Raising a lower bound a few operators at a time: 6 electrons in 5 orbitals of thioformaldehyde with its C–H4 bond stretched to 2.45 Å, in a state of higher spin

Thioformaldehyde (CH₂S, SMILES C=S), with its C–H4 bond stretched from 1.08 to 2.45 Å. Bond lengths in Å: C–S 1.61; C–H3 1.08. We keep 6 electrons in 5 atom-centred combinations of RHF/def2-SVP orbitals, and freeze the other 18. They are 1 = sp(C→H3), 2 = s(H3), 3 = sp(C→H4), 4 = s(H4), 5 = p(S).

Let a_p and b_p remove an up and a down electron from orbital p, and E_pq = a_p†a_q + b_p†b_q. Then H = Σ h_pq E_pq + ½ Σ (pq|rs) (E_pq E_rs − δ_qr E_ps) is defined by these rounded integrals, with h_pq = h_qp and (pq|rs) = (qp|rs) = (rs|pq). Any others are set to zero. That can drop small repulsion integrals, apart from their mean field, which we add to h. With that and the rounding, this H is only a model of the active space. Energies are in millihartree.
h11 = −2451, h22 = −1896, h33 = −2230, h44 = −1443, h55 = −1712, h12 = −428, h13 = −27, h14 = −1, h15 = 50, h23 = 49, h24 = −4, h25 = −17, h34 = −13, h35 = −96, h45 = 2
(11|11) = 830, (11|22) = 510, (11|33) = 582, (11|44) = 214, (11|55) = 264, (22|22) = 804, (22|33) = 356, (22|44) = 170, (22|55) = 211, (33|33) = 619, (33|44) = 259, (33|55) = 272, (44|44) = 601, (44|55) = 152, (55|55) = 485
(12|12) = 15, (13|13) = 62, (15|15) = 2, (23|23) = 10, (34|34) = 6, (35|35) = 5
(11|12) = 10, (11|13) = −15, (11|14) = −5, (11|15) = 19, (11|23) = −4, (11|24) = −3, (11|34) = −27, (11|35) = −2, (22|12) = 22, (22|13) = −20, (22|15) = 10, (22|23) = −41, (22|24) = −9, (22|34) = −10, (22|35) = 5, (33|12) = −10, (33|13) = 15, (33|14) = −3, (33|23) = 21, (33|34) = −18, (33|35) = −6, (33|45) = 2, (44|13) = 17, (44|14) = −3, (44|15) = −2, (44|23) = 9, (44|24) = 2, (44|34) = −11, (44|35) = −5, (44|45) = 11, (55|12) = −2, (55|13) = −23, (55|14) = 2, (55|15) = −2, (55|23) = 4, (55|34) = −3, (55|35) = 4
(12|13) = −2, (12|23) = −5, (13|14) = −7, (13|23) = 2, (13|34) = 3, (13|35) = −7

Here we take a higher spin than the mean field has, and keep the same orbitals and geometry.

E₀ is the lowest energy of this finite-basis H for N↑ = 4 up and N↓ = 2 down electrons. Write u_p = a_p†a_p and d_p = b_p†b_p for the occupations. ⟨H⟩ is linear in the moments, the expectation values of normal-ordered products, which make up the reduced density matrices (RDMs). As H is real, we can take the state to be real, so that a product and its adjoint have the same moment. Minimizing ⟨H⟩ over all values of the moments that meet a chosen set of necessary conditions is a semidefinite program, and gives a lower bound (the variational 2-RDM method, or bootstrap).

The N-representability conditions that we impose are:
- Sum rules: ⟨(N↑ − 4)X⟩ = ⟨(N↓ − 2)X⟩ = 0, where X is 1, a_p†a_q or b_p†b_q.
- Box bounds: a product of occupations has a moment between 0 and 1, and any other moment is within ±0.5.
- ⟨A†A⟩ ≥ 0 for each single operator A that is a product of one or two creators or annihilators.
- The square O†O has ⟨O†O⟩ ≥ 0 for every real combination O of the operators in a chosen basis, so that their moment matrix ⟨A†B⟩ is positive semidefinite. It has a block for each way of changing N↑ and N↓: a†a (with b†b and 1), a†b, b†a, aa, ba, bb, a†a†, a†b†, b†b†, a, b, a† and b†. Complete blocks give the P (pair), Q (hole pair) and G (particle–hole) conditions.

This H is small enough to diagonalize, so we do that first. To make a trial state, we take the main kets of the exact lowest state, and optimize and round their amplitudes. This trial state, which we don't normalize, gives an upper bound. In its kets, pq creates the singlet pair a_p†b_q† + a_q†b_p†, pp creates a_p†b_p†, and a lone p creates a_p†.
ψ = 200|11 55 3 4⟩ + 197|12 55 3 4⟩ + 134|22 55 3 4⟩ + 100|12 33 4 5⟩ + 94|11 33 4 5⟩ + 78|22 33 4 5⟩ − 49|11 55 2 4⟩ − 35|11 35 2 4⟩ + 31|22 55 1 4⟩ + 25|22 35 1 4⟩ − 16|11 44 3 5⟩ − 15|12 44 3 5⟩ − 13|33 55 2 4⟩ − 12|11 33 2 4⟩ − 10|22 44 3 5⟩ + 9|11 23 4 5⟩ + 9|22 33 1 4⟩ − 8|33 55 1 4⟩ − 7|13 22 4 5⟩ + 6|44 55 1 3⟩ + 6|44 55 2 3⟩ − 5|11 22 4 5⟩ − 5|11 55 2 3⟩ + 5|22 55 1 3⟩ − 5|33 44 1 5⟩ − 4|33 44 2 5⟩ + 3|11 44 2 5⟩ + 3|13 55 2 4⟩ + 3|15 33 2 4⟩ − 3|44 55 1 2⟩ − 2|35 44 1 2⟩
Its energy is U ≈ −7911.640, and its correlation energy, counted from the determinant of its most occupied natural orbitals, is 14.5. The orbitals hold 1.16, 0.87, 1.18, 1.01 and 1.78 electrons. By the gap we mean U minus the lower bound, and by a gain or loss a rise or fall of the lower bound. We also solve with complete blocks beforehand, and use that bound and E₀ to judge our progress and decide when to stop.

We start from 45 operators, and add 18 by a quick search that, after each solve, takes the candidate with the highest estimated gain per operator. That gives this basis:
Complete blocks: a†a†, a†b†, b†b†
Block a†a: b4†b1, b4†b2, b4†b3, d4, b4†b5
Block ba: b1a1, b2a1, b3a1, b5a1, b1a2, b2a2, b1a3, b2a3, b3a3
Block bb: b2b1, b3b1, b5b1, b3b2
The bound is then −7930.68.

At each step we look for single operators or small groups that would rule out the current minimizer, and shortlist them, mainly by cheap estimates that use ψ. We try each candidate by solving again, and keep the one that raises the bound most per operator. Those that we show or work through are picked afterwards: the winner, and a sample that favours large gains and violations. Choices are made before rounding, and ties or very near ties are broken arbitrarily. Gains, losses and computed bounds follow from the rounded gaps, so a very small gain or loss shows as zero. Moments, matrix entries, weights and other diagnostics are each rounded from unrounded values, so they can disagree in the last digits, or show as zero when small. Numbers are computed in floating point unless they are called proved. Proved bounds are rounded outwards, and the windows between them come from the printed numbers, as do percentages. By the minimizer we mean the optimal moments, taken near their analytic centre if they aren't unique.

The dual solution is a certificate: it writes ⟨H⟩ as the bound plus nonnegative terms, such as weighted squares. A term's slack is its value in ψ, so the slacks add up to the gap and show where the bound, or ψ, falls short. In a tight certificate, an operator's square can therefore have a large weight only if the operator nearly annihilates ψ. A certificate's split into squares isn't unique, so squares that we quote in different places can come from different splits.

Step 1. The gap is 19.04. We try 31 candidates, and show 13.
Slack in each block or other part of the certificate, leaving out any that rounds to zero: single operators 0.3, a†a 0.8, ba 2.1, bb 0.6, a†b† 10.8, b†b† 4.4.
Terms with most slack, taking at most one from each block: the square of a1†b3† − 0.61 a1†b4† + 0.59 a1†b5† − 0.47 a2†b4† + … with weight 81 has 3.9; the square of b1†b3† + 0.5 b1†b5† + 0.4 b2†b3† + 0.29 b3†b5† + … with weight 107 has 2.7.
(a) The minimizer has ⟨u1d1⟩ = 0.267 (0.30 in ψ), ⟨d3a1†a2⟩ = 0.123 (0.099 in ψ; coefficient −20 in ⟨H⟩, counting every term with this moment), ⟨u1b1†b3⟩ = −0.008 (0.003 in ψ; coefficient −30 in ⟨H⟩), ⟨u1d2⟩ = 0.312, ⟨u1d3⟩ = 0.094, ⟨u2d3⟩ = 0.176, ⟨u1b1†b2⟩ = 0.286, ⟨u1b2†b3⟩ = 0.008, ⟨a1†b1†b3a2⟩ = 0.022 and ⟨a1†b2†b3a2⟩ = 0.005. For O = b1a1 + b3a1 − 0.9 b2a1 − 0.7 b3a2,
⟨O†O⟩ = ⟨u1d1⟩ + ⟨u1d3⟩ + 0.81⟨u1d2⟩ + 0.49⟨u2d3⟩ + 2⟨u1b1†b3⟩ − 1.8⟨u1b1†b2⟩ − 1.4⟨a1†b1†b3a2⟩ − 1.8⟨u1b2†b3⟩ − 1.4⟨d3a1†a2⟩ + 1.26⟨a1†b2†b3a2⟩ = 0.700 (diagonal) − 0.742 (cross terms) = −0.042, against 0.023 in ψ.
Adding b3a2 gains 1.67.
(b) The minimizer has ⟨d2b3†b4⟩ = −0.028 (0.01 in ψ; coefficient −20 in ⟨H⟩), ⟨b3†b4⟩ = 0.069 (0.03 in ψ; coefficient −26 in ⟨H⟩), ⟨d2d3⟩ = 0.15 (0.09 in ψ), ⟨d3⟩ = 0.26, ⟨d4⟩ = 0.02, ⟨d1d3⟩ = 0.09, ⟨d2d4⟩ = 0.00, ⟨d3b1†b2⟩ = 0.12 and ⟨b1†b4†b3b2⟩ = −0.01. For O = b2†b4 − 0.9 b2†b3 − 0.5 b1†b3,
⟨O†O⟩ = [⟨d4⟩ − ⟨d2d4⟩] + 0.81[⟨d3⟩ − ⟨d2d3⟩] + 0.25[⟨d3⟩ − ⟨d1d3⟩] − 1.8[⟨b3†b4⟩ − ⟨d2b3†b4⟩] + ⟨b1†b4†b3b2⟩ − 0.9⟨d3b1†b2⟩ = 0.020 + 0.089 + 0.043 − 0.175 − 0.010 − 0.108 = −0.141, against 0.013 in ψ.
Adding b1†b3, b2†b3 and b2†b4 gains 1.00, and separately they gain 0.44, 0.51 and 0.00.
Gains from other candidates: a3†a2 → 0.14; d2 → 0.28; a1†b1 and a2†b1 → 1.57; b4a1 → 1.59; b4a3 → 0.49; b5a3 → 0.99; b2a5 → 0.52; b4b1 → 0.54; b5b2 → 1.31; b4b3 → 0.67; b5b3 → 0.54.
We keep b3a2, which takes a pair from s(H3) and sp(C→H4). The operator b3a2 − 0.9 b3a1 takes an electron from the antibonding combination of s(H3) and sp(C→H3), φ2 − 0.9φ1 (where φ_p is orbital p), which holds only 0.04 up electrons. So its square averages to only 0.016 in ψ, against 0.10 for b3a2 alone. The new certificate has b3a2 in the square of b3a1 − 0.87 b2a1 + 0.79 b1a1 − 0.76 b3a2 − 0.22 b3a3 + …, with weight 52, and its cross terms with b3a2 supply 18 of the coefficient 42 of ⟨d3a2†a3⟩ in ⟨H⟩.

Step 2. The gap is 17.37. We try 30 candidates, and show 11.
(a) The minimizer has ⟨d2b4†b5⟩ = 0.086 (0.02 in ψ; coefficient 0 in ⟨H⟩), ⟨b1†b5†b4b2⟩ = −0.004 (0.028 in ψ; coefficient 0 in ⟨H⟩), ⟨d1⟩ = 0.562, ⟨d2⟩ = 0.421, ⟨d1d4⟩ = 0.013, ⟨d2d4⟩ = 0.010, ⟨d2d5⟩ = 0.27, ⟨b1†b2⟩ = 0.474 and ⟨d4b1†b2⟩ = 0.007. For O = b4†b2 − 0.8 b4†b1 + 0.5 b5†b2,
⟨O†O⟩ = [⟨d2⟩ − ⟨d2d4⟩] + 0.64[⟨d1⟩ − ⟨d1d4⟩] + 0.25[⟨d2⟩ − ⟨d2d5⟩] − 1.6[⟨b1†b2⟩ − ⟨d4b1†b2⟩] − ⟨d2b4†b5⟩ + 0.8⟨b1†b5†b4b2⟩ = 0.411 + 0.351 + 0.038 − 0.747 − 0.086 − 0.003 = −0.036, against 0.038 in ψ.
Adding b5†b2 gains 0.71.
(b) The minimizer has ⟨d1b3†b4⟩ = 0.103 (0.02 in ψ; coefficient −40 in ⟨H⟩) and ⟨d1d3⟩ = 0.09. For O = b4b1 − 0.7 b3b1,
⟨O†O⟩ = ⟨d1d4⟩ + 0.49⟨d1d3⟩ − 1.4⟨d1b3†b4⟩ = 0.013 + 0.044 − 0.144 = −0.087, against 0.034 in ψ.
Adding b4b1 gains 0.73.
(c) The minimizer has ⟨u2d1⟩ = 0.324 (0.298 in ψ), ⟨u1d1⟩ = 0.270 and ⟨d1a1†a2⟩ = 0.272. For O = a2†b1 + 0.9 a1†b1,
⟨O†O⟩ = [⟨d1⟩ − ⟨u2d1⟩] + 0.81[⟨d1⟩ − ⟨u1d1⟩] − 1.8⟨d1a1†a2⟩ = 0.2380 + 0.2365 − 0.4896 = −0.0151, against 0.0037 in ψ.
Adding a1†b1 and a2†b1 gains 2.25.
Gains from other candidates: a3†a2 → 0.22; a4†a1 → 0.06; a1†b2 and a2†b1 → 1.98; a1†b2 and a2†b2 → 2.04; b5a3 → 1.07; b1a5 → 0.69; b2a5 → 0.60; b4b3 → 0.80.
We keep a1†b1 and a2†b1. The operator a2†b1 + 1.2 a1†b1 puts an electron into the bonding combination of s(H3) and sp(C→H3), φ2 + 1.2φ1, which already holds 0.99 up electrons. So its square averages to only 0.011 in ψ, against 0.28 for a2†b1 alone. The new certificate has a2†b1 in the square of a2†b1 + 0.95 a1†b1, with weight 242.

Step 3. The gap is 15.12. We try 30 candidates, and show 10.
(a) The minimizer has ⟨u3b3†b4⟩ = 0.065 (0.031 in ψ; coefficient −36 in ⟨H⟩), ⟨d3a1†a2⟩ = 0.122 (0.099 in ψ; coefficient −20 in ⟨H⟩), ⟨a1†b3†b4a3⟩ = −0.006 (0.003 in ψ; coefficient 6 in ⟨H⟩), ⟨u1d3⟩ = 0.101, ⟨u2d3⟩ = 0.172, ⟨u3d3⟩ = 0.247, ⟨u3d4⟩ = 0.022, ⟨d3a1†a3⟩ = 0.036, ⟨d3a2†a3⟩ = −0.029 and ⟨a2†b3†b4a3⟩ = −0.004. For O = b4a3 + 0.9 b3a1 − 0.7 b3a2 − 0.5 b3a3,
⟨O†O⟩ = ⟨u3d4⟩ + 0.81⟨u1d3⟩ + 0.49⟨u2d3⟩ + 0.25⟨u3d3⟩ + 1.8⟨a1†b3†b4a3⟩ − 1.4⟨a2†b3†b4a3⟩ − ⟨u3b3†b4⟩ − 1.26⟨d3a1†a2⟩ − 0.9⟨d3a1†a3⟩ + 0.7⟨d3a2†a3⟩ = 0.250 (diagonal) − 0.277 (cross terms) = −0.027, against 0.016 in ψ.
Adding b4a3 gains 0.23.
(b) The minimizer has ⟨u2b3†b4⟩ = −0.029 (0.01 in ψ; coefficient −20 in ⟨H⟩), ⟨b3†b4⟩ = 0.063 (0.031 in ψ; coefficient −26 in ⟨H⟩), ⟨d3⟩ = 0.26, ⟨d4⟩ = 0.02, ⟨u2d4⟩ = 0.01 and ⟨a1†b4†b3a2⟩ = 0.01. For O = a2†b3 − a2†b4 + 0.5 a1†b3,
⟨O†O⟩ = [⟨d3⟩ − ⟨u2d3⟩] + [⟨d4⟩ − ⟨u2d4⟩] + 0.25[⟨d3⟩ − ⟨u1d3⟩] − 2[⟨b3†b4⟩ − ⟨u2b3†b4⟩] − ⟨d3a1†a2⟩ + ⟨a1†b4†b3a2⟩ = 0.088 + 0.010 + 0.040 − 0.184 − 0.122 + 0.010 = −0.158, against 0.016 in ψ.
Adding a1†b3, a2†b3 and a2†b4 gains 2.30, and separately they gain 0.02, 0.00 and 0.27.
Gains from other candidates: b3†b1 → 0.29; b5†b1 and b5†b2 → 0.80; a3†b4 → 0.76; b4a1 → 1.97; b5a3 → 0.76; b4b1 → 0.59; b4b2, b5b2 and b5b4 → 2.84; b5b2 → 0.91.
We keep b4a1, which takes a pair from sp(C→H3) and s(H4). The new certificate has b4a1 in the square of b4a1 − 0.9 b3a1 − 0.53 b1a1 + 0.48 b2a1 + …, with weight 16, and its cross terms with b4a1 supply −28 of the coefficient −54 of ⟨u1b3†b4⟩ in ⟨H⟩.

In tables, O combines the new operators, and perhaps some already in the basis, so that its square has a negative average at the minimizer.

Step 4. The gap is 13.15. We try 29 candidates, and show 6.
Slack by part: single operators 0.1, a†a 0.1, a†b 0.4, ba 3.0, bb 0.9, a†b† 4.5, b†b† 4.2.
Terms with most slack: the square of b1†b3† + 0.47 b2†b3† + 0.38 b1†b5† + 0.19 b3†b5† + … with weight 113 has 2.7; the square of a1†b3† + 0.5 a2†b3† + 0.43 a1†b5† + 0.36 a3†b1† + … with weight 100 has 2.5; the square of b3a1 − 0.6 b3a2 − 0.29 b2a2 + 0.29 b1a2 + … with weight 142 has 1.9.
The off-diagonal moments that lower the minimizer's energy most, relative to ψ, are ⟨d1b3†b4⟩ = 0.08 (0.02 in ψ; coefficient −40 in ⟨H⟩), ⟨b3†b5⟩ = 0.413 (0.402 in ψ; coefficient −192 in ⟨H⟩), ⟨d5b1†b3⟩ = 0.052 (0.023 in ψ; coefficient −46 in ⟨H⟩) and ⟨u3b3†b4⟩ = 0.065 (0.031 in ψ; coefficient −36 in ⟨H⟩).
add | O | ⟨O†O⟩ | in ψ | gain
b3†b1, b3†b2 | b3†b2 − 0.9 d4 − 0.8 b3†b1 | −0.057 | 0.016 | 0.65
a3†b1 | a3†b1 − 0.9 a2†b1 − 0.6 a1†b1 | −0.012 | 0.0013 | 0.96
b5a3 | b4a1 + 0.8 b3a3 − 0.5 b5a3 − 0.4 b3a1 | −0.049 | 0.018 | 0.88
b4b1 | b4b1 − 0.6 b3b1 | −0.048 | 0.023 | 0.37
b4b2, b4b3, b5b3 | b4b3 + 0.9 b5b3 − 0.5 b4b2 | −0.094 | 0.0004 | 2.54
b5b2 | b3b1 − 0.6 b5b2 | −0.017 | 0.0066 | 1.02
We keep b5b2, which takes a pair from s(H3) and p(S). The operator b5b2 − 0.9 b5b1 takes an electron from the antibonding combination of s(H3) and sp(C→H3), φ2 − 0.9φ1, which holds only 0.009 down electrons. So its square averages to only 0.012 in ψ, against 0.33 for b5b2 alone. The new certificate has b5b2 in the square of b5b2 − 0.57 b5b1 − 0.51 b3b1 + 0.07 b3b2 + …, with weight 67, and its cross terms with b5b2 supply all of the coefficient 10 of ⟨d2b3†b5⟩ in ⟨H⟩.

Step 5. The gap is 12.13. We try 32 candidates, and show 13.
(a) The minimizer has ⟨d3b2†b5⟩ = −0.043 (−0.010 in ψ; coefficient 0 in ⟨H⟩), ⟨d5b2†b3⟩ = −0.003 (0.019 in ψ; coefficient 8 in ⟨H⟩), ⟨d2b3†b5⟩ = 0.197 (0.174 in ψ; coefficient 10 in ⟨H⟩), ⟨d2d3⟩ = 0.15, ⟨d2d5⟩ = 0.27 and ⟨d3d5⟩ = 0.009. For O = b5b3 − 0.9 b3b2 + 0.6 b5b2,
⟨O†O⟩ = ⟨d3d5⟩ + 0.81⟨d2d3⟩ + 0.36⟨d2d5⟩ + 1.8⟨d3b2†b5⟩ + 1.2⟨d5b2†b3⟩ − 1.08⟨d2b3†b5⟩ = 0.009 + 0.122 + 0.097 − 0.077 − 0.004 − 0.213 = −0.066, against 0.011 in ψ.
Adding b5b3 gains 0.79.
(b) The minimizer has ⟨d1b3†b4⟩ = 0.087 (0.02 in ψ; coefficient −40 in ⟨H⟩), ⟨d1d3⟩ = 0.10 and ⟨d1d4⟩ = 0.008. For O = b4b1 − 0.6 b3b1,
⟨O†O⟩ = ⟨d1d4⟩ + 0.36⟨d1d3⟩ − 1.2⟨d1b3†b4⟩ = 0.008 + 0.036 − 0.104 = −0.060, against 0.023 in ψ.
Adding b4b1 gains 0.74.
Gains from other candidates: d2 → 0.22; b2†b3 and b2†b4 → 0.58; b5†b1, b5†b2 and b5†b4 → 1.09; a1†b2 and a1†b4 → 0.48; a3†b1 → 0.74; a3†b4 → 0.24; b4a3 → 0.34; b5a3 → 0.70; b3a5 → 0.30; b4b2 → 0.49; b4b3 → 0.62.
We keep b5b3, which takes a pair from sp(C→H4) and p(S). The new certificate has b5b3 in the square of b5b2 − 0.85 b5b1 + 0.47 b2b1 + 0.34 b5b3 + …, with weight 70, and its cross terms with b5b3 supply −41 of the coefficient −46 of ⟨d5b1†b3⟩ in ⟨H⟩.

Step 6. The gap is 11.34. We try 31 candidates, and show 10.
(a) The minimizer has ⟨d2b3†b4⟩ = −0.04 (0.01 in ψ; coefficient −20 in ⟨H⟩), ⟨d2b4†b5⟩ = 0.07 (0.02 in ψ; coefficient 0 in ⟨H⟩), ⟨d2d3⟩ = 0.14, ⟨d2d4⟩ = 0.00, ⟨d2d5⟩ = 0.28 and ⟨d2b3†b5⟩ = 0.20. For O = b4b2 + 0.8 b3b2 − 0.6 b5b2,
⟨O†O⟩ = ⟨d2d4⟩ + 0.64⟨d2d3⟩ + 0.36⟨d2d5⟩ + 1.6⟨d2b3†b4⟩ − 1.2⟨d2b4†b5⟩ − 0.96⟨d2b3†b5⟩ = 0.000 + 0.090 + 0.101 − 0.064 − 0.084 − 0.192 = −0.149, against 0.004 in ψ.
Adding b4b2 gains 0.72.
(b) The minimizer has ⟨a1†b4†b5a3⟩ = 0.030 (0.003 in ψ; coefficient 0 in ⟨H⟩), ⟨u3d5⟩ = 0.729 (0.77 in ψ), ⟨a1†b4†b3a3⟩ = −0.0036 (0.002 in ψ; coefficient 6 in ⟨H⟩), ⟨u1d4⟩ = 0.012, ⟨u3d3⟩ = 0.237 and ⟨u3b3†b5⟩ = 0.401. For O = b4a1 + 0.8 b3a3 − 0.5 b5a3,
⟨O†O⟩ = ⟨u1d4⟩ + 0.64⟨u3d3⟩ + 0.25⟨u3d5⟩ + 1.6⟨a1†b4†b3a3⟩ − ⟨a1†b4†b5a3⟩ − 0.8⟨u3b3†b5⟩ = 0.0120 + 0.1517 + 0.1823 − 0.0058 − 0.0300 − 0.3208 = −0.0106, against 0.012 in ψ.
Adding b5a3 gains 0.64.
(c) The minimizer has ⟨d1b3†b4⟩ = 0.095 (0.02 in ψ; coefficient −40 in ⟨H⟩), ⟨d1d3⟩ = 0.10 and ⟨d1d4⟩ = 0.01. For O = b4b1 − 0.6 b3b1,
⟨O†O⟩ = ⟨d1d4⟩ + 0.36⟨d1d3⟩ − 1.2⟨d1b3†b4⟩ = 0.010 + 0.036 − 0.114 = −0.068, against 0.023 in ψ.
Adding b4b1 gains 0.94.
Gains from other candidates: a4†a1 → 0.04; d1 → 0.19; a3†b1 → 0.59; a3†b4 → 0.19; b4a3 → 0.13; b1a5 → 0.25; b2a5 → 0.18.
We keep b4b1, which takes a pair from sp(C→H3) and s(H4).

Step 7. The gap is 10.40. We try 32 candidates, and show 9.
add | O | ⟨O†O⟩ | in ψ | gain
b1†b3 | b4†b3 − d4 − 0.5 b4†b5 + 0.3 b1†b3 | −0.0092 | 0.014 | 0.22
b2†b3 | d4 − 0.8 b4†b3 + 0.35 b4†b5 + 0.3 b2†b3 | −0.0054 | 0.012 | 0.25
b3†b2, b3†b4, b5†b2 | b3†b4 − 0.8 b5†b2 − 0.6 b3†b2 | −0.14 | 0.012 | 0.48
a2†b2 | a2†b1 − a2†b2 | −0.0031 | 0.0012 | 0.24
a4†b3 | a4†b3 − 0.7 a2†b1 − 0.6 a1†b1 | −0.0066 | 0.0033 | 0.08
b5a3 | b4a1 + 0.7 b3a3 − 0.4 b5a3 − 0.3 b3a1 | −0.027 | 0.0065 | 0.55
b4b2 | b2b1 − b4b2 | −0.020 | 0.0004 | 0.26
b4b3 | b4b3 + 0.8 b3b1 − 0.6 b3b2 | −0.12 | 0.007 | 0.63
b5b4 | b5b4 − 0.7 b3b1 + 0.7 b3b2 | −0.15 | 0.001 | 0.60
We keep b4b3, which takes a pair from sp(C→H4) and s(H4).

Step 8. The gap is 9.77. We try 30 candidates, and show 7.
Terms with most slack: the square of a1†b3† + 0.56 a1†b5† + 0.46 a2†b3† + 0.32 a3†b1† + … with weight 111 has 2.2; the square of b3a1 − 0.52 b3a2 − 0.26 b2a2 + 0.25 b1a2 + … with weight 144 has 1.2; the square of b1†b5† + 0.87 b1†b3† + 0.64 b2†b5† + 0.42 b2†b3† + … with weight 58 has 1.2.
(a) The minimizer has ⟨a2†b4†b5a3⟩ = −0.038 (−0.003 in ψ; coefficient 0 in ⟨H⟩), ⟨a2†b4†b3a3⟩ = 0.006 (−0.002 in ψ; coefficient 0 in ⟨H⟩), ⟨u2d4⟩ = 0.001, ⟨u3d3⟩ = 0.240, ⟨u3d5⟩ = 0.73 and ⟨u3b3†b5⟩ = 0.403. For O = b4a2 − 0.6 b3a3 + 0.4 b5a3,
⟨O†O⟩ = ⟨u2d4⟩ + 0.36⟨u3d3⟩ + 0.16⟨u3d5⟩ − 1.2⟨a2†b4†b3a3⟩ + 0.8⟨a2†b4†b5a3⟩ − 0.48⟨u3b3†b5⟩ = 0.001 + 0.086 + 0.117 − 0.007 − 0.030 − 0.193 = −0.026, against 0.010 in ψ.
Adding b4a2 and b5a3 gains 0.75, and separately they gain 0.27 and 0.61.
(b) The minimizer has ⟨a1†b4†b5a3⟩ = 0.031 (0.003 in ψ; coefficient 0 in ⟨H⟩), ⟨u1b3†b4⟩ = 0.029 (0.018 in ψ; coefficient −54 in ⟨H⟩), ⟨u1d3⟩ = 0.10, ⟨u1d4⟩ = 0.011, ⟨d3a1†a3⟩ = 0.035, ⟨a1†b4†b3a3⟩ = −0.003 and ⟨a1†b3†b5a3⟩ = 0.036. For O = b4a1 + 0.7 b3a3 − 0.4 b5a3 − 0.3 b3a1,
⟨O†O⟩ = ⟨u1d4⟩ + 0.49⟨u3d3⟩ + 0.16⟨u3d5⟩ + 0.09⟨u1d3⟩ + 1.4⟨a1†b4†b3a3⟩ − 0.8⟨a1†b4†b5a3⟩ − 0.6⟨u1b3†b4⟩ − 0.56⟨u3b3†b5⟩ − 0.42⟨d3a1†a3⟩ + 0.24⟨a1†b3†b5a3⟩ = 0.254 (diagonal) − 0.278 (cross terms) = −0.024, against 0.0065 in ψ.
Adding b5a3 gains 0.61.
Gains from other candidates: a3†b1 → 0.54; a5†b1 → 0.14; b4a2 → 0.27; b4a3 → 0.17; b4b2 → 0.38.
We keep b5a3, which takes a pair from sp(C→H4) and p(S). The operator b5a3 − 2 b3a3 takes an electron from the antibonding combination of p(S) and sp(C→H4), φ5 − 2φ3, which holds only 0.003 down electrons. So its square averages to only 0.013 in ψ, against 0.77 for b5a3 alone.

Step 9. The gap is 9.16. We try 30 candidates, and show 6.
Off the diagonal, the energy is lowered most by ⟨b3†b5⟩ = 0.412 (0.402 in ψ; coefficient −192 in ⟨H⟩), ⟨u3b3†b4⟩ = 0.048 (0.031 in ψ; coefficient −36 in ⟨H⟩) and ⟨u1b3†b4⟩ = 0.027 (0.018 in ψ; coefficient −54 in ⟨H⟩).
Gains from some candidates: a4†a2 → 0.04; a3†b1 → 0.29; a5†b1 → 0.15; b4a2 → 0.14; b5a2 → 0.12; b4b2 → 0.38.
A larger group can help where its members can't. So when progress is slow, we may also add many of a block's operators at once, and repeatedly drop those that the certificate needs least. Of the groups along the way that are small enough for one step (never over 14) and keep over 15% of the gain that the pruning starts with, we take the one that gains most per operator. Blocks that are hardly violated or lack fewer than four operators are left out. A dash means that the operators added gain too little to be worth pruning, or that pruning left no such group.
block | lowest eigenvalue if complete | missing operators | gain from all | group left by pruning | its gain | per operator
a†a | −0.036 | 46 | 8.82 | u1, a1†a2, a2†a1, u2, d1, d3 | 4.44 | 0.74
a†b | −0.033 | 23 | 2.46 | a1†b3, a1†b4, a1†b5, a2†b3, a2†b4, a3†b1, a3†b2, a5†b3 | 1.91 | 0.24
ba | −0.033 | 13 | 1.29 | b4a2, b5a2 | 0.27 | 0.14
We keep u1, a1†a2, a2†a1, u2, d1 and d3.

Step 10. The gap is 4.72. We try 31 candidates, and show 10.
Off the diagonal, the energy is lowered most by ⟨b3†b5⟩ = 0.407 (0.402 in ψ; coefficient −192 in ⟨H⟩), ⟨a1†b3†b1a3⟩ = −0.011 (−0.004 in ψ; coefficient 124 in ⟨H⟩), ⟨a1†a5⟩ = −0.073 (−0.068 in ψ; coefficient 100 in ⟨H⟩) and ⟨u3b3†b4⟩ = 0.041 (0.031 in ψ; coefficient −36 in ⟨H⟩).
add | O | ⟨O†O⟩ | in ψ | gain
a3†a2 | d4 − 0.8 a3†a2 − 0.2 a1†a2 − 0.2 b4†b3 − 0.06 b4†b2 | −0.0023 | 0.0015 | 0.40
a4†a2 | a4†a2 − d4 + 0.2 b4†b3 | −0.019 | 0.0015 | 0.06
b1†b2 | b1†b2 − 0.9 d1 + 0.4 u2 − 0.2 a2†a1 − 0.2 d3 | −0.0049 | 0.0089 | 0.54
b1†b2, d2 | b1†b2 − 0.6 d1 − 0.4 a1†a2 + 0.3 d2 − 0.14 a2†a1 − 0.14 d3 | −0.0039 | 0.0060 | 1.32
b2†b1 | a1†a2 + u2 − 0.96 d1 − 0.65 b2†b1 − 0.2 d3 | −0.0022 | 0.0050 | 0.33
b5†b3 | b5†b3 − 0.8 a1†a2 − 0.8 u2 + 0.6 d3 + 0.3 d1 | −0.0055 | 0.010 | 0.41
a2†b2, a4†b3 | a4†b3 − 0.8 a2†b1 + 0.7 a2†b2 | −0.034 | 0.0034 | 0.19
a3†b1 | a3†b1 − 0.3 a2†b1 | −0.0014 | 0.00076 | 0.20
a3†b2 | a3†b2 + 0.15 a1†b1 | −0.00066 | 0.00023 | 0.05
b4a3 | b4a3 − 0.6 b3a2 + 0.5 b3a1 − 0.3 b3a3 | −0.020 | 0.0029 | 0.15
We keep b1†b2 and d2.

Steps 11 to 19, showing only what we keep:
step | gap | add | O | ⟨O†O⟩ | in ψ | gain
11 | 3.40 | b2†b1 | d1 − b1†b2 − 0.8 d2 + 0.74 b2†b1 − 0.3 u2 + 0.2 d3 | −0.0053 | 0.0040 | 0.70
12 | 2.697 | b5†b3 | a1†a2 + u2 − 0.8 b5†b3 − 0.6 d1 − 0.5 d3 − 0.3 b2†b1 | −0.0026 | 0.0045 | 0.255
13 | 2.442 | a3†a2 | a3†a2 + d4 − 0.5 b4†b3 + 0.25 a1†a2 + 0.2 b4†b5 | −0.0024 | 0.0015 | 0.186
14 | 2.256 | a5†a2 | a5†a2 − 0.6 b4†b3 + 0.3 b4†b5 − 0.2 a1†a2 | −0.0037 | 0.0019 | 0.151
15 | 2.105 | a4†a1 | a4†a1 + d4 − 0.2 b4†b3 | −0.012 | 0.0015 | 0.153
16 | 1.952 | b3†b1 | a3†a2 + 0.9 a4†a1 + 0.24 a1†a2 − 0.07 b3†b1 + 0.02 a2†a1 | −0.00069 | 0.0017 | 0.133
17 | 1.819 | b4a3 | b4a3 + 0.6 b3a1 − 0.6 b3a2 − 0.3 b3a3 | −0.028 | 0.0027 | 0.131
18 | 1.688 | b2†b3, b2†b5 | a4†a1 + 0.8 b2†b3 − 0.4 b2†b5 | −0.010 | 0.0012 | 0.241
19 | 1.447 | b5b4 | b5b4 − 0.6 b3b2 + 0.3 b5b2 | −0.0017 | 0.00027 | 0.115

With 27 operators added, the bound is −7912.972 and the gap is 1.332. We stop here to keep the program small.

Gains from completing one block: a†a → 1.004; a†b → 0.804; b†a → 0.000; aa → 0.000; ba → 0.277; bb → 0.016.
Completing every block, which gives all of P, Q and G, would leave a gap of 0.230. Adding the T1 and T2 conditions as well, ⟨O†O + OO†⟩ ≥ 0 for every cubic O, would leave 0.205.

The sum-of-squares certificate for the conditions that we chose, rounded to rational numbers and verified in exact arithmetic, proves E₀ ≥ −7912.973. These are some of its main squares:
weight | operator | slack
373 | a2†b1† − 0.44 a1†b2† + 0.4 a2†b2† + 0.23 a1†b1† + … | 0.03
227 | a1†b2† + 0.64 a1†b1† + 0.56 a2†b2† − 0.15 a1†b5† + … | 0.01
221 | u2 + 0.97 a1†a2 − 0.67 d1 − 0.67 u1 + … | 0.20
127 | b2a2 − 0.66 b1a2 − 0.52 b2a1 + 0.48 b1a1 + … | 0.08
67 | b1†b2 − 0.8 d1 + 0.73 d2 + 0.68 b2†b3 + … | 0.07
41 | b3a1 − 0.8 b3a3 − 0.4 b5a1 + 0.4 b5a3 + … | 0.06
The operator a2†b1† + 0.9 a2†b2† puts an electron into the bonding combination of sp(C→H3) and s(H3), φ1 + 0.9φ2, which already holds 0.99 down electrons. So its square averages to only 0.0042 in ψ, against 0.28 for a2†b1† alone.

With the trial state, we have proved −7912.973 ≤ E₀ ≤ −7911.640, a window of 1.333, or 9.2% of ψ's correlation energy. Our earlier diagonalization gave E₀ ≈ −7911.845, so the lower bound is off by 1.128 and the upper by 0.205.